Magnetization steps of spins 1 on a butterfly with four outer sites

All 8 sites have spin s = 1. H = Σ J Sᵢ·Sⱼ over 13 bonds:
J = 1 on 1–2, 1–3, 1–4, 1–5, 1–6, 2–3, 2–4, 2–7, 2–8, 3–5, 3–7, 4–6, 4–8
Bound the lowest energy E(S) of each total spin. With M the total Sᶻ, which M are provably the ground state's in H − hM?

Bounds on E(S) are rounded outwards (lower ones down, upper ones up), and the largest ε is rounded up. Gaps, steps and percentages come from the printed numbers.

The polarized state has E(8) = 13×1 = 13. A magnon Σ uᵢS⁻ᵢ lowers this by ε if εuᵢ = Σⱼ J sⱼ(uᵢ − uⱼ). Here Σⱼ J sⱼ is 5 on {1,2}, 4 on {3,4} and 2 on {5,6,7,8}, which leads to ε(ε − 2)(ε − 4)(ε − 6)(ε² − 6ε + 6)(ε² − 8ε + 10) = 0. The largest ε is the top root of ε² − 8ε + 10, just under 6.4495. With each spin split into 2s spins 1/2, magnons are bosons whose hard cores and SᶻSᶻ repulsion (J > 0) only raise the energy, so E(8 − k) ≥ 13 − 6.4495k, and ε is the saturation field.

For S = 5, split H − 4M into solvable pieces, whose minima add up to a lower bound. S(A) sums the spins on the sites A, and a ⊗ b → c gives the sizes of two spins and of their sum. M′ is a piece's own M:
  0.5 S₁·S(5,6) − M′ is least at 1 ⊗ 2 → 1: 0.5×(−3) − 1×1 = −2.5; likewise S₂·S(7,8)
  0.5 S₃·S(5,7) − 1.5M′ is least at 1 ⊗ 2 → 2: 0.5×(−1) − 1.5×2 = −3.5; likewise S₄·S(6,8)
  0.25 S(1,2,3)² − 0.5M′ is least at spin 0: 0.25×0 − 0.5×0 = 0; likewise S(1,2,4)²
  0.25 S(1,3,5)² − M′ is least at spin 1: 0.25×2 − 1×1 = −0.5; likewise S(1,4,6)², S(2,3,7)² and S(2,4,8)²
Bonds in several pieces get their full J: 2×0.5 = 1 on 1–2, 1–3, 1–5, 3–5 (and bonds equivalent by symmetry). The pieces' fields total 3×1 + 2×0.5 = 4 on 1, 2; 1.5 + 2×1 + 0.5 = 4 on 3, 4; 1.5 + 2×1 = 3.5 on 5, 6, 7, 8. The field missing on single spins costs at most 4×0.5×1 = 2. Subtract the squares' s(s+1) terms, 9. The sum is −2×2.5 − 2×3.5 − 4×0.5 − 2 − 9 = −25, so at M = S, E(S) ≥ −25 + 4S.

A moment bound minimizes ⟨H⟩ requiring only ⟨O†O⟩ ≥ 0 for spin polynomials O of a given degree (at degree 3, scalars and vectors on connected sites), and that S² acts as S(S+1) in the moments used. From degree 2 it also uses two facts about a sector's lowest state: ⟨[H, Sᵢ·Sⱼ×Sₖ]⟩ = 0, and ⟨[O, [H, O]]⟩ ≥ 0 for O = Σ c Sᵢ·Sⱼ. At S = 5 the sizes are 10 (<0.1 s), 128 (0.1 s) and 589 (0.5 s) moments. Certified bounds on E(S), with the pieces retuned for each S:
S | multiplets | magnons ≥ | pieces ≥ | degree 1 ≥ | degree 2 ≥ | degree 3 ≥ | trial ≤
7 | 7 | 6.550 | 5.750 | −0.557 | 6.507 | 6.550 | 6.551
6 | 28 | 0.101 | −0.667 | −4.501 | 1.121 | 1.238 | 1.239
5 | 76 | −6.349 | −5.000 | −7.501 | −3.001 | −2.861 | −2.855
4 | 154 | −12.798 | −9.000 | −10.001 | −5.928 | −5.720 | −5.664
3 | 238 | −19.248 | −11.334 | −11.989 | −8.097 | −7.872 | −7.789
2 | 280 | −25.697 | −13.334 | −13.174 | −9.632 | −9.425 | −9.369
1 | 232 | −32.147 | −14.000 | −13.558 | −10.319 | −10.075 | −9.974
0 | 91 | −38.596 | −14.000 | −13.358 | −10.355 | −10.176 | −10.151

Relative to the spectrum's width, about 13 + 10.151 = 23.151, the worst gaps to the trial energies are 123% for magnons (at S = 0), 17% for pieces (at S = 1), 31% for degree 1 (at S = 7), 1.5% for degree 2 (at S = 1) and 0.44% for degree 3 (at S = 1).

M = S is lowest wherever its trial energy − hS is below the lower bound − hS′ of every other spin S′. That proves these steps below saturation:
  M = 0 between h = 0 and −10.075 + 10.151 = 0.076
  M = 1 between h = −9.974 + 10.176 = 0.202 and −9.425 + 9.974 = 0.549
  M = 2 between h = −9.369 + 10.075 = 0.706 and −7.872 + 9.369 = 1.497
  M = 3 between h = −7.789 + 9.425 = 1.636 and −5.72 + 7.789 = 2.069
  M = 4 between h = −5.664 + 7.872 = 2.208 and −2.861 + 5.664 = 2.803
  M = 5 between h = −2.855 + 5.72 = 2.865 and 1.238 + 2.855 = 4.093
  M = 6 between h = 1.239 + 2.861 = 4.1 and 6.55 − 1.239 = 5.311
  M = 7 between h = 6.551 − 1.238 = 5.313 and 13 − 6.551 = 6.449
The widest of these, at 5/8 of the full M, spans 19% of the saturation field.